Anticommutation bounds for the Kitaev–Heisenberg model on a 12-site fragment of the square lattice

With Pauli matrices X, Y, Z on 12 sites, H is the sum of
−XᵢXⱼ + YᵢYⱼ + ZᵢZⱼ on i–j = 3–4, 6–8, 7–9, 10–12
XᵢXⱼ − YᵢYⱼ + ZᵢZⱼ on i–j = 1–3, 2–5, 8–11, 9–10
XᵢXⱼ + YᵢYⱼ − ZᵢZⱼ on i–j = 2–3, 4–6, 5–7, 10–11
Bound its lowest eigenvalue E₀.

Bounds, including those on the stars' eigenvalues, are rounded outwards (lower ones down, upper ones up). Percentages come from the printed bounds.

The 36 terms alone give E₀ ≥ −36×1 = −36. If strings P anticommute in pairs, (Σ cP)² = Σ c². Split H into such groups, and add up their minima:
  −X₃X₄ + Z₁Z₃ + Y₂Y₃ ≥ −√3
  Y₃Y₄ + X₁X₃ − Z₂Z₃ ≥ −√3
  Z₃Z₄ − Y₁Y₃ + X₂X₃ ≥ −√3
  −X₆X₈ + Y₄Y₆ ≥ −√2
  Y₆Y₈ − Z₄Z₆ ≥ −√2
  Z₆Z₈ − Y₈Y₁₁ ≥ −√2
  Z₇Z₉ + X₅X₇ ≥ −√2
  −X₁₀X₁₂ − Y₉Y₁₀ − Z₁₀Z₁₁ ≥ −√3
  Y₁₀Y₁₂ + Z₉Z₁₀ + X₁₀X₁₁ ≥ −√3
  Z₁₀Z₁₂ + X₉X₁₀ + Y₁₀Y₁₁ ≥ −√3
  X₂X₅ + Y₅Y₇ ≥ −√2
  −Y₂Y₅ − Z₅Z₇ ≥ −√2
  the 6 terms left, one by one, ≥ −6
So E₀ ≥ −6×√3 − 6×√2 − 6×1 ≥ −24.878.

Halving some terms between two groups does better:
  −X₃X₄ + Z₁Z₃ + Y₂Y₃ ≥ −√3
  Y₃Y₄ + X₁X₃ − Z₂Z₃ ≥ −√3
  Z₃Z₄ − Y₁Y₃ + X₂X₃ ≥ −√3
  −0.5X₆X₈ + Z₈Z₁₁ ≥ −√1.25
  −0.5X₆X₈ + Y₄Y₆ ≥ −√1.25
  0.5Y₆Y₈ + X₈X₁₁ ≥ −√1.25
  0.5Y₆Y₈ − Z₄Z₆ ≥ −√1.25
  0.5Z₆Z₈ − Y₈Y₁₁ ≥ −√1.25
  0.5Z₆Z₈ + X₄X₆ ≥ −√1.25
  −X₇X₉ + 0.5Y₅Y₇ ≥ −√1.25
  Y₇Y₉ + 0.5X₅X₇ ≥ −√1.25
  Z₇Z₉ + 0.5X₅X₇ ≥ −√1.25
  −X₁₀X₁₂ + Z₉Z₁₀ + Y₁₀Y₁₁ ≥ −√3
  Y₁₀Y₁₂ + X₉X₁₀ − Z₁₀Z₁₁ ≥ −√3
  Z₁₀Z₁₂ − Y₉Y₁₀ + X₁₀X₁₁ ≥ −√3
  X₂X₅ − 0.5Z₅Z₇ ≥ −√1.25
  −Y₂Y₅ − 0.5Z₅Z₇ ≥ −√1.25
  Z₂Z₅ + 0.5Y₅Y₇ ≥ −√1.25
So E₀ ≥ −6×√3 − 12×√1.25 ≥ −23.809.

Or split H into stars, each with half of each of one site's bonds. Their lowest eigenvalues are at least −0.501 for {1,12}, −1.001 for {2,4…9,11} and −1.501 for {3,10}, so E₀ ≥ −12.012.

From above, take a stabilizer state with Z₂Z₃ = Z₄Z₆ = Z₅Z₇ = +1 and Z₃Z₄ = Z₆Z₈ = Z₇Z₉ = Z₁₀Z₁₂ = Z₁Z₃ = Z₂Z₅ = Z₈Z₁₁ = Z₉Z₁₀ = −1. Then Z₁₀Z₁₁ = Z₃Z₄·Z₆Z₈·Z₇Z₉·Z₂Z₅·Z₈Z₁₁·Z₉Z₁₀·Z₂Z₃·Z₄Z₆·Z₅Z₇ = +1. The other 24 terms average 0, as each anticommutes with one of these (X₃X₄ with Z₁Z₃, Y₃Y₄ with Z₁Z₃, X₆X₈ with Z₈Z₁₁, Y₆Y₈ with Z₈Z₁₁, X₇X₉ with Z₉Z₁₀, Y₇Y₉ with Z₉Z₁₀, X₁₀X₁₂ with Z₉Z₁₀, Y₁₀Y₁₂ with Z₉Z₁₀, …). So E₀ ≤ −12×1 = −12.

A Lanczos vector on 4096 states certifies E₀ ≤ −11.99999. Relative to that upper bound, the groups are 98.4% off, the stars 0.10% and the stabilizer state <0.001%. A moment bound minimizes ⟨H⟩ requiring only ⟨O†O⟩ ≥ 0, for O in the span of 1 and:
  the 36 single Paulis (198 moments after symmetry): E₀ ≥ −35.022, 192% off
  the 36 terms, knowing only which anticommute (Lovász): E₀ ≥ −23.695, 97.5% off
  the terms, with their true products (546 moments): E₀ ≥ −12.00001, <0.001% off
  + all strings on a site or bond (1290 moments, 0.7 s): E₀ ≥ −12.00001, <0.001% off

Uncertified means of each type of term:
term | Lovász | last relaxation | a ground state
XX on 3–4, 6–8, 7–9, … | 0.641 | 0.000 | 0.000
YY on 3–4, 6–8, 7–9, … | −0.641 | 0.000 | 0.000
ZZ on 3–4, 6–8, 7–9, … | −0.641 | −0.999 | −1.000
XX on 1–3, 2–5, 8–11, … | −0.715 | 0.000 | 0.000
YY on 1–3, 2–5, 8–11, … | 0.715 | 0.000 | 0.000
ZZ on 1–3, 2–5, 8–11, … | −0.715 | −0.999 | −1.000
XX on 2–3, 4–6, 5–7, … | −0.618 | 0.000 | 0.000
YY on 2–3, 4–6, 5–7, … | −0.618 | 0.000 | 0.000
ZZ on 2–3, 4–6, 5–7, … | 0.618 | 0.999 | 1.000